Ising complete graph of five spins with a mode that stretches two bonds

With Pauli matrices X, Y, Z, and no cut-off on the quanta, whose energy is the unit,
H = h + a†a + gV(a + a†), g = 0.4,
h = X₁ + X₂ + X₃ + X₄ + X₅ − 0.5(Z₁Z₂ + Z₁Z₃ + Z₁Z₄ + Z₁Z₅ + Z₂Z₃ + Z₂Z₄ + Z₂Z₅ + Z₃Z₄ + Z₃Z₅ + Z₄Z₅),
V = Z₂Z₅ + Z₃Z₄.
Enclose the lowest energy E.

Bounds are rounded outwards (lower ones down, upper ones up). Gaps come from the printed numbers.

h has the lowest level −6.397. With |A|² = A†A, dropping |a + gV|² leaves h − 0.16V² ≥ −6.896, where
V² = 2 + 2Z₂Z₃Z₄Z₅.
The bound ignores the commutators
C = [h, V] = −2i(Y₂Z₅ + Z₂Y₅ + Y₃Z₄ + Z₃Y₄),
D = [V, C] = −4(X₂ + X₃ + X₄ + X₅),
C†C = 16 + 8(X₂X₅ + X₃X₄) + 8(Y₂Y₃Z₄Z₅ + Y₂Z₃Y₄Z₅ + Z₂Y₃Z₄Y₅ + Z₂Z₃Y₄Y₅).

Eigenstates have ⟨[H, Va]⟩ = ⟨(C − V)a − gV²⟩ = 0. Adding cg times this and its adjoint turns the square into |a + g(1 − c)V − gcC|², and leaves h − g²[(1 + c²)V² − c(1 − c)D + c²C†C]. Its lowest level, a lower bound on E for any c, is at least −6.840 at c = 0.05, −6.811 at 0.1, −6.810 at 0.15, −6.835 at 0.2 and −6.888 at 0.25 (near the best of eleven values tried, 9 ms in all). For c = 0.15 the operator is
h − 0.1636V² + 0.0204D − 0.0036C†C = −0.3848 + X₁ + 0.9184(X₂ + X₃ + X₄ + X₅) − 0.5(Z₁Z₂ + Z₁Z₃ + Z₁Z₄ + Z₁Z₅ + Z₂Z₃ + Z₂Z₄ + Z₂Z₅ + Z₃Z₄ + Z₃Z₅ + Z₄Z₅) − 0.0288(X₂X₅ + X₃X₄) − 0.0288(Y₂Y₃Z₄Z₅ + Y₂Z₃Y₄Z₅ + Z₂Y₃Z₄Y₅ + Z₂Z₃Y₄Y₅) − 0.3272Z₂Z₃Z₄Z₅.

The adiabatic bound works with the coordinate q = (a + a†)/2 instead. The zero-point energy of an oscillator of frequency κ gives a†a ≥ (1 − κ²)q² − (1 − κ)/2, and what is left can be minimized at each q. The lowest level of h + 0.8qV is concave in q, so it lies above its chords, and its slope is at most 1.6 in size. At q = −1, −0.8, …, 1 it is at least −7.633, −7.367, −7.109, −6.859, −6.622, −6.398, −6.192, −6.007, −5.848, −5.721, −5.63. With κ = 0.4 the worst piece is −6.335 + 1.29q + 0.84q² − 0.3, at q ≈ −0.768, so E ≥ −7.131. A finer and wider grid gives −7.130 at κ = 0.4, and a coherent state at q = −0.65 gives E ≤ −6.749.

Ritz gives −6.673 with 1 quantum, −6.751 with 2 and −6.77367 with 4. From below, E ≥ x if every 32×32 pivot Fₙ = h + n − x − (n + 1)g²VFₙ₊₁⁻¹V is positive, where a completed square shows Fₙ ≥ n/2 for large n. With that and Ritz at 16 quanta, E is in [−6.7742057, −6.7742056] (40 ms). Relative to the shift from h's level (≈ 0.377) the gaps are 32% (square), 9.5% (commutator) and 94% (adiabatic).

uncertified means | h | V² | D | C†C
lowest level at c = 0 | −6.38 | 3.20 | 8.80 | 20.60
at c = 0.15 | −6.36 | 3.28 | 8.10 | 20.54
Ritz state, with ⟨a†a⟩ ≈ 0.40 | −6.33 | 3.30 | 7.84 | 20.95

As g varies, with the lower bounds on the left:
g | square | commutator (c) | adiabatic (κ) | E | coherent state
0.1 | −6.428 | −6.422 (0.15) | −6.542 (0.85) | [−6.419, −6.418] | −6.415
0.2 | −6.520 | −6.494 (0.15) | −6.706 (0.7) | [−6.484, −6.483] | −6.473
0.3 | −6.675 | −6.621 (0.15) | −6.898 (0.55) | [−6.599, −6.598] | −6.580
0.4 | −6.896 | −6.810 (0.15) | −7.130 (0.4) | [−6.775, −6.774] | −6.749
0.6 | −7.554 | −7.402 (0.1) | −7.776 (0.2) | [−7.354, −7.353] | −7.327
0.8 | −8.522 | −8.338 (0.1) | −8.747 (0.1) | [−8.292, −8.291] | −8.273